The ground-state spin of Mn₄Cr₃ as a pair of butterflies sharing a wing tip

Sites 1, 2, 5, 6 are Mn²⁺ (s = 5/2); sites 3, 4, 7 are Cr³⁺ (s = 3/2). H = Σ J Sᵢ·Sⱼ over 10 bonds (model values, cm⁻¹):
J = 4 on 1–3, 1–4, 2–3, 2–4, 4–5, 4–6, 5–7, 6–7
J = 3 on 1–2, 5–6
Without diagonalizing, which total spin from 1/2 to 29/2 has the least energy E(S)? M is the total Sᶻ.

Bounds are rounded outwards (lower ones down, upper ones up). Differences and the percentage come from the printed bounds.

Lieb–Mattis fails on the loop 1–2–3–1, with its 3 antiferromagnetic bonds. A best collinear state turns 3, 4, 7 down and frustrates 1–2, 5–6, for an energy −157.5 + 2×37.5 = −82.5 and |M| = 11/2.

S(A) sums the spins on the sites A, and a ⊗ b → c gives the sizes of two spins and of their sum. In a coupled state Sᵢ acts as gᵢS(A) (projection theorem), with g = 1 at first. Joining A to B adds the energy K times the product S(A)·S(B), where K = Σ J gᵢgⱼ over the bonds between them:
  S₅ with S₆, 5/2 ⊗ 5/2 → 4: product (20 − 8.75 − 8.75)/2 = 1.25, K = 3, energy 3.75; g scales by 1/2 and 1/2.
  S(5,6) with S₇, 4 ⊗ 3/2 → 5/2: product (8.75 − 20 − 3.75)/2 = −7.5, K = 2×4×(1/2) = 4, energy −30; g scales by (20 − 7.5)/8.75 = 10/7 and −3/7.
  S₁ with S₂, 5/2 ⊗ 5/2 → 4: product (20 − 8.75 − 8.75)/2 = 1.25, K = 3, energy 3.75; g scales by 1/2 and 1/2.
  S(1,2) with S₃, 4 ⊗ 3/2 → 5/2: product (8.75 − 20 − 3.75)/2 = −7.5, K = 2×4×(1/2) = 4, energy −30; g scales by (20 − 7.5)/8.75 = 10/7 and −3/7.
  S(1,2,3) with S(5,6,7), 5/2 ⊗ 5/2 → 5: product (30 − 8.75 − 8.75)/2 = 6.25, K = 0, energy 0; g scales by 1/2 and 1/2.
  S(1,2,3,5,6,7) with S₄, 5 ⊗ 3/2 → 7/2: product (15.75 − 30 − 3.75)/2 = −9, K = 4×4×(5/14) = 40/7, energy −360/7.
So min E ≤ 2×3.75 − 2×30 − 360/7 = −1455/14, with S = 7/2. A matrix-product state certifies E(7/2) ≤ −104.8. Any sector with a lower bound above that is out.

Split H − 15M into solvable pieces, whose minima add up to a lower bound. M′ is a piece's own M:
  0.5 S₁·S(3,4) − 1.25M′ is least at 5/2 ⊗ 3 → 3/2: 0.5×(−8.5) − 1.25×(3/2) = −6.125; likewise S₂·S(3,4), S₅·S(4,7) and S₆·S(4,7)
  2 S₄·S(1,2,5,6) is least at 3/2 ⊗ 10 → 17/2: 2×(−16.5) = −33
  1.25 S(1,2,3)² − 8.75M′ is least at spin 5/2: 1.25×8.75 − 8.75×(5/2) = −10.9375; likewise S(5,6,7)²
  0.25 S(1,2,4)² − 1.25M′ is least at spin 3/2: 0.25×3.75 − 1.25×(3/2) = −0.9375; likewise S(4,5,6)²
  S(1,2)·S(3,4) − 3.75M′ is least at 5 ⊗ 3 → 3: −15 − 3.75×3 = −26.25; likewise S(4,7)·S(5,6)
Bonds in several pieces get their full J: 2.5 + 0.5 = 3 on 1–2; 2.5 + 1 + 0.5 = 4 on 1–3; 2 + 1 + 2×0.5 = 4 on 1–4 (and bonds equivalent by symmetry). The pieces' fields total 8.75 + 3.75 + 2×1.25 = 15 on 1, 2, 3, 5, 6, 7; 2×3.75 + 6×1.25 = 15 on 4. Subtract the squares' s(s+1) terms, 63.75. The sum is −4×6.125 − 33 − 2×10.9375 − 2×0.9375 − 2×26.25 − 63.75 = −197.5, so at M = S, E(S) ≥ −197.5 + 15S. That reaches −104.8 at S ≈ 6.18, and excludes S ≥ 13/2.

A moment bound minimizes ⟨H⟩ requiring only ⟨O†O⟩ ≥ 0 for spin polynomials O of a given degree (at degree 3, scalars and vectors on connected sites), and that S² acts as S(S+1) in the moments used. Optimality adds two facts about a sector's lowest state: ⟨[H, Sᵢ·Sⱼ×Sₖ]⟩ = 0, and ⟨[O, [H, O]]⟩ ≥ 0 for O = Σ c Sᵢ·Sⱼ. Certified bounds on E(S) (costs are for S = 7/2), with a dash where one wasn't run:
S | multiplets | degree 1 (7 moments, <0.1 s) ≥ | degree 2 (61, <0.1 s) ≥ | + optimality (61, 0.1 s) ≥ | + degree 3 (182, 0.2 s) ≥ | trial ≤
1/2 | 462 | −122.50 | −102.14 | – | – | –
3/2 | 852 | −127.51 | −104.62 | – | – | −104.44
5/2 | 1114 | −130.68 | −105.54 | −105.52 | −105.39 | −104.57
7/2 | 1224 | −132.28 | −104.93 | −104.91 | −104.81 | −104.80
9/2 | 1188 | −132.35 | −102.79 | −102.77 | −102.70 | −101.91
11/2 | 1040 | −130.90 | −99.10 | – | – | –
The spins not listed are already excluded.

Degree 1 removes none; degree 2 removes S = 1/2, 3/2, 9/2 and 11/2; optimality removes none; degree 3 removes none. E(7/2) is enclosed to 0.01 cm⁻¹ (0.0095% of 104.8). The bounds don't decide between S = 5/2 and 7/2. The trial energy for S = 5/2 is 0.23 cm⁻¹ above that for 7/2, and E(5/2) is enclosed to 0.82. The collinear 11/2 is ruled out.

Uncertified mean ⟨Sᶻᵢ⟩ at M = S = 7/2 in the last relaxation (trial state in brackets): 1.71 (1.71) on {1,2,5,6}, −1.09 (−1.09) on {3,7}, −1.17 (−1.17) on {4}. Over all sites they add up to M, apart from rounding.